Anticommutation bounds for the Kitaev–Heisenberg model on a 10-site fragment of the kagome lattice

With Pauli matrices X, Y, Z on 10 sites, H is the sum of
−2XᵢXⱼ − YᵢYⱼ − ZᵢZⱼ on i–j = 1–3, 4–5, 6–7, 8–9
−XᵢXⱼ − 2YᵢYⱼ − ZᵢZⱼ on i–j = 1–2, 3–5, 4–6, 9–10
−XᵢXⱼ − YᵢYⱼ − 2ZᵢZⱼ on i–j = 2–3, 5–6, 7–8
Bound its lowest eigenvalue E₀.

Bounds, including those on the stars' eigenvalues, are rounded outwards (lower ones down, upper ones up). Percentages come from the printed bounds.

The 33 terms alone give E₀ ≥ −11×2 − 22×1 = −44. If strings P anticommute in pairs, (Σ cP)² = Σ c². Split H into such groups, and add up their minima:
  −2X₁X₃ − 2Y₁Y₂ − 2Z₂Z₃ ≥ −√12
  −Y₁Y₃ − Z₁Z₂ − X₂X₃ ≥ −√3
  −Z₁Z₃ − X₁X₂ − Y₂Y₃ ≥ −√3
  −2X₄X₅ − 2Y₄Y₆ − 2Z₅Z₆ ≥ −√12
  −Y₄Y₅ − X₃X₅ ≥ −√2
  −Z₄Z₅ − 2Y₃Y₅ − X₅X₆ ≥ −√6
  −2X₆X₇ − 2Z₇Z₈ ≥ −√8
  −Y₆Y₇ − X₇X₈ ≥ −√2
  −Z₆Z₇ − X₄X₆ − Y₅Y₆ ≥ −√3
  −2X₈X₉ − 2Y₉Y₁₀ ≥ −√8
  −Y₈Y₉ − Z₉Z₁₀ ≥ −√2
  −Z₈Z₉ − X₉X₁₀ ≥ −√2
  −Z₃Z₅ ≥ −1
  −Z₄Z₆ ≥ −1
  −Y₇Y₈ ≥ −1
So E₀ ≥ −2×√12 − 3×√3 − 4×√2 − √6 − 2×√8 − 3×1 ≥ −28.888.

Halving some terms between two groups does better:
  −2X₁X₃ − 2Y₁Y₂ − 2Z₂Z₃ ≥ −√12
  −Y₁Y₃ − Z₁Z₂ − X₂X₃ ≥ −√3
  −Z₁Z₃ − X₁X₂ − Y₂Y₃ ≥ −√3
  −2X₄X₅ − 2Y₃Y₅ − Z₅Z₆ ≥ −3
  −Y₄Y₅ − Z₃Z₅ − 0.5X₅X₆ ≥ −1.5
  −Z₄Z₅ − X₃X₅ − 0.5Y₅Y₆ ≥ −1.5
  −2X₆X₇ − 2Y₄Y₆ − Z₅Z₆ ≥ −3
  −Y₆Y₇ − Z₄Z₆ − 0.5X₅X₆ ≥ −1.5
  −Z₆Z₇ − X₄X₆ − 0.5Y₅Y₆ ≥ −1.5
  −X₈X₉ − 2Y₉Y₁₀ ≥ −√5
  −X₈X₉ − 2Z₇Z₈ ≥ −√5
  −0.5Y₈Y₉ − X₉X₁₀ ≥ −√1.25
  −0.5Y₈Y₉ − Z₉Z₁₀ ≥ −√1.25
  −0.5Z₈Z₉ − X₇X₈ ≥ −√1.25
  −0.5Z₈Z₉ − Y₇Y₈ ≥ −√1.25
So E₀ ≥ −√12 − 2×√3 − 2×3 − 4×1.5 − 2×√5 − 4×√1.25 ≥ −27.873.

Or split H into stars, each with half of each of one site's bonds. Their lowest eigenvalues are at least −1.68 for {1,2,4,7,8,9}, −2.225 for {3,5,6} and −1.001 for {10}, so E₀ ≥ −17.756.

From above, take a stabilizer state with Y₁Y₃ = Y₄Y₅ = Y₆Y₇ = Y₈Y₉ = Y₁Y₂ = Y₃Y₅ = Y₄Y₆ = Y₉Y₁₀ = Y₇Y₈ = +1. Then Y₂Y₃ = Y₁Y₃·Y₁Y₂ = +1 and Y₅Y₆ = Y₄Y₅·Y₄Y₆ = +1. The other 22 terms average 0, as each anticommutes with one of these (X₁X₃ with Y₁Y₂, Z₁Z₃ with Y₁Y₂, X₄X₅ with Y₃Y₅, Z₄Z₅ with Y₃Y₅, X₆X₇ with Y₄Y₆, Z₆Z₇ with Y₄Y₆, X₈X₉ with Y₉Y₁₀, Z₈Z₉ with Y₉Y₁₀, …). So E₀ ≤ −4×2 − 7×1 = −15.

Diagonalization certifies −16.15030 ≤ E₀ ≤ −16.15029. Relative to that upper bound, the groups are 73% off, the stars 9.9% and the stabilizer state 7.1%. A moment bound minimizes ⟨H⟩ requiring only ⟨O†O⟩ ≥ 0, for O in the span of 1 and:
  the 30 single Paulis (135 moments after symmetry): no gain over −44
  the 33 terms, knowing only which anticommute (Lovász): E₀ ≥ −27.595, 71% off
  the terms, with their true products (420 moments): E₀ ≥ −16.743, 3.7% off
  + all strings on a site or bond (975 moments, 0.3 s): E₀ ≥ −16.457, 1.9% off
  + products of touching terms (2625 moments, 4 s): E₀ ≥ −16.179, 0.18% off

Uncertified means of each type of term:
term | Lovász | last relaxation | a ground state
XX on 1–3, 4–5, 6–7, … | 0.583 | 0.526 | 0.492
YY on 1–3, 4–5, 6–7, … | 0.583 | 0.453 | 0.477
ZZ on 1–3, 4–5, 6–7, … | 0.583 | −0.065 | −0.056
XX on 1–2, 3–5, 4–6, … | 0.712 | 0.453 | 0.397
YY on 1–2, 3–5, 4–6, … | 0.712 | 0.724 | 0.752
ZZ on 1–2, 3–5, 4–6, … | 0.712 | −0.227 | −0.202
XX on 2–3, 5–6, 7–8 | 0.573 | 0.383 | 0.335
YY on 2–3, 5–6, 7–8 | 0.573 | 0.316 | 0.352
ZZ on 2–3, 5–6, 7–8 | 0.573 | 0.270 | 0.279